Where are the electrons of Bk⁸⁴⁺?

Bk⁸⁴⁺ (aluminium-like berkelium) has 13 electrons and a fixed nucleus, with H = Σᵢ(−½∇ᵢ² − 97/rᵢ) + W (continuum, nonrelativistic, atomic units), where W sums 1/rᵢⱼ over 78 pairs. Let n count the electrons within R of the nucleus. Bound ⟨n⟩ in an exact ground state, of energy E, for R = 0.021, 0.063 and 0.17 bohr.

Bounds are rounded outwards (lower ones down, upper ones up). The gap and percentages come from the printed numbers.

The Hartree–Fock determinant [Ne] 3s² 3p ²P° gives E ≤ −19283. So for any number t, a lower bound L on H + tn gives, in the ground state, t⟨n⟩ ≥ L − E ≥ L + 19283. Smearing the 13 electrons to Gaussians of width s lowers their repulsion, and their difference from a screening charge (charges q shaped like exp(−r²/a²)) has a positive Coulomb energy. Dropping that square gives Onsager's inequality W ≥ Σᵢu(rᵢ) − D, with u(r) = maxₛ[Σq erf(r/√(a² + s²))/r − 1/(√(2π)s)] and D = ΣΣqq′/√(π(a² + a′²)). That leaves independent electrons, whose lowest levels we add up. At t = 0, (q, a) = (1.9, 0.016), (6.5, 0.046), (4.5, 0.12) gives D ≤ 1146.40 (the unrounded sum of self-energies near 90.0, 366, 67.3 and cross terms near 286, 79.7, 257). At a few radii, with one term for each Gaussian and the smeared electron's self-energy last, adding the terms as rounded:

r | best s | u(r) | screened charge 97 − ru
0.01 | 0.011 | 101 + 153 + 42 − 36 = 260 | 94.4
0.02 | 0.014 | 78 + 144 + 42 − 28 = 236 | 92.3
0.05 | 0.024 | 37.5 + 107.5 + 39.3 − 16.6 = 167.7 | 88.6
0.1 | 0.046 | 18.9 + 63.1 + 32.8 − 8.7 = 106.1 | 86.4
0.2 | 0.095 | 9.5 + 32.3 + 21.0 − 4.2 = 58.6 | 85.3

Lower bounds on the filled levels of −½∇² − 97/r + u are 1s² −4458.91, 2s² −1022.20, 2p⁶ −1006.20, 3s² −433.67, 3p −427.56, so E ≥ −18294.32 − 1146.40 ≥ −19441. That gap, 158 or 0.82% of the upper bound's size, gets divided by t, so t can't be small, while a large t distorts the atom.

The term tn is a barrier of radius R for t > 0, which bounds the count from below, and a well for t < 0, which bounds it from above. The screening is refitted each time. The table has the best t tried from a round series, and, if that gives information, a smaller and a larger one (or two smaller ones for the well at R = 0.17, where the deepest tried was best).

R | t | L | count
0.021 | 500 | −18475 | ≥ 1.6
0.021 | 1000 | −17559 | ≥ 1.7
0.021 | 2000 | −15907 | ≥ 1.6
0.021 | −500 | −20459 | ≤ 2.4
0.021 | −1000 | −21532 | ≤ 2.3
0.021 | −2000 | −23899 | ≤ 2.4
0.063 | 150 | −18348 | ≥ 6.2
0.063 | 300 | −17343 | ≥ 6.4
0.063 | 700 | −15226 | ≥ 5.7
0.063 | −150 | −20604 | ≤ 8.9
0.063 | −300 | −21820 | ≤ 8.5
0.063 | −700 | −25427 | ≤ 8.8
0.17 | 100 | −18255 | ≥ 10.2
0.17 | 200 | −17125 | ≥ 10.7
0.17 | 500 | −13983 | ≥ 10.6
0.17 | −300 | −23236 | ≤ 13.2 (no information)
0.17 | −700 | −28404 | ≤ 13.1 (no information)
0.17 | −1500 | −38776 | ≤ 12.996

For the barrier of height 200 and radius 0.17, (q, a) = (1.9, 0.016), (7.1, 0.049), (3.9, 0.16) gives D ≤ 1072.39 and, per electron, the lower bounds 1s² −4268.33, 2s² −828.06, 2p⁶ −812.57, 3s² −333.98, 3p −316.25, so H + tn ≥ −16052.41 − 1072.39 ≥ −17125. Hence ⟨n⟩ ≥ (−17125 + 19283)/200 ≥ 10.7.

For the well of depth 1500 and radius 0.17, (q, a) = (1.6, 0.015), (5.9, 0.045), (5.4, 0.087) gives D ≤ 1212.43 and, per electron, the lower bounds 1s² −5955.14, 2s² −2515.47, 2p⁶ −2499.75, 3d³ −1874.58, so H + tn ≥ −37563.46 − 1212.43 ≥ −38776. Hence ⟨n⟩ ≤ (−38776 + 19283)/(−1500) ≤ 12.996.

Taking the best rows, and that the count lies between 0 and 13:

R | subshells with ⟨r⟩ < R | determinant's count | certified count | enclosed charge 97 − ⟨n⟩
0.021 | 1s | 2.0 | 1.7 to 2.3 | 94.7 to 95.3
0.063 | 1s 2p | 7.5 | 6.4 to 8.5 | 88.5 to 90.6
0.17 | 1s 2s 2p 3s 3p | 12.1 | 10.7 to 12.996 | 84.004 to 86.3

The intervals span 30%, 28% and 19% of the determinant's counts. On average at most 2.3 electrons lie beyond 0.17 bohr, and at least 0.004 do.